Torsional levels of cyclohexanecarbaldehyde

Let φ be the H–C–C–O dihedral angle of cyclohexanecarbaldehyde (SMILES O=CC1CCCCC1), in one puckered conformation. In cm⁻¹, on 2π-periodic functions,

H = −(d/dφ)F(d/dφ) + V, F = 1.61 + 0.02 cos φ,
V = 516 + 203 cos φ + 367 cos 2φ − 188 cos 3φ + 28 cos 4φ + 5 cos 5φ.

V was fitted to MP2/def2-TZVP energies along a relaxed scan (rms error 7 cm⁻¹), and F to the inverse reduced moment of inertia; the rounded numbers define H. Let E₀ < E₁ < … be the levels whose states are even in φ. Bound the ground level E₀ and the spacings above it, and find what they prove about the shape of cyclohexanecarbaldehyde. All claims are about this model, not about experiment.

Bounds, including derived ones, the tabulated min U and any figure marked "at least" or "at most", are rounded outwards (lower ones down, upper ones up). Percentages come from the printed numbers.

Between 0° and 180°, V peaks at 0° (931.0) and 180° (891.0). The well at 112° has V = 0.467 and V″ = 2786.57, so its harmonic quantum is √(2·1.60243·2786.57) = 94.502 and its harmonic ground level 47.718.

For any S(φ), Barta's inequality with exp S gives E₀ ≥ min U, where U = V − (FS′)′ − FS′². A cosine series S makes U a polynomial in cos φ, whose minimum is checked by Sturm's theorem.

S = −9.5 cos φ − 6.2 cos 2φ gives U ≈ 318.4 − 4.1 cos φ + 399.5 cos 2φ + 2.5 cos 3φ + 153.0 cos 4φ + 5.8 cos 5φ, with the minima 35.5 at 64° and 34.1 at 114°.

S = −3.106 cos φ − 3.798 cos 2φ + 2.002 cos 3φ gives a U with the minima 45.62 at 104° and 45.63 at 119°.

S = −8.6216 cos φ − 7.7243 cos 2φ + 0.442 cos 3φ − 0.56 cos 4φ gives a U with the minima 46.337 at 54°, 46.330 at 105° and 46.327 at 120°.

cosines in S | best min U found | distance to the upper bound 46.913882, relative to the zero-point energy 46.4 | time
1 | 0.4 | 100% | 60 ms
2 | 34.0 | 28% | 90 ms
3 | 45.6 | 2.8% | 100 ms
4 | 46.32 | 1.3% | 200 ms
6 | 46.856 | 0.12% | 300 ms
8 | 46.9064 | 0.016% | 600 ms
12 | 46.91364 | 0.00052% | 0.98 s

Excited levels need another argument. Keep cos mφ for m ≤ M. Within the omitted waves H ≥ 1.59m², and only the first 5 of them couple back, so a finite matrix bounds every level from below. That floor passes E₁ only from m ≈ √(138.1/1.59) = 9.3. The upper ends are Ritz values, and the results after this table use M = 32. Rows that would repeat the one above are left out.

M | E₀ | E₁ | time
4 | [−95, 126] | [−55, 316] | 6 ms
8 | [−7, 53] | [15, 188] | 8 ms
12 | [44.7, 47.6] | [119, 141] | 10 ms
16 | [46.904, 46.922] | [137.63, 138.34] | 10 ms
20 | [46.91373, 46.91409] | [138.0811, 138.0838] | 20 ms
24 | [46.913881, 46.913883] | [138.082327, 138.082366] | 20 ms
28 | [46.913881, 46.913882] | [138.082340, 138.082341] | 20 ms

In this table Barta's bound with 4 cosines is passed at M = 16. The lowest harmonic level, 47.718, is too high by at least 0.80.

With E₁ in [138.082340, 138.082341], the spacing E₁ − E₀ is 91.168 to 91.169. The same truncation works in the other sector, where the bounds are subtracted before rounding. Among sin mφ, the lowest level is at most 9×10⁻¹⁰ above E₀. E₀ is about 844.1 below the lowest peak, at 180°.

Gaps and ratios use the printed bounds unless stated. Intermediate decimals and uncertified values are each rounded from full precision.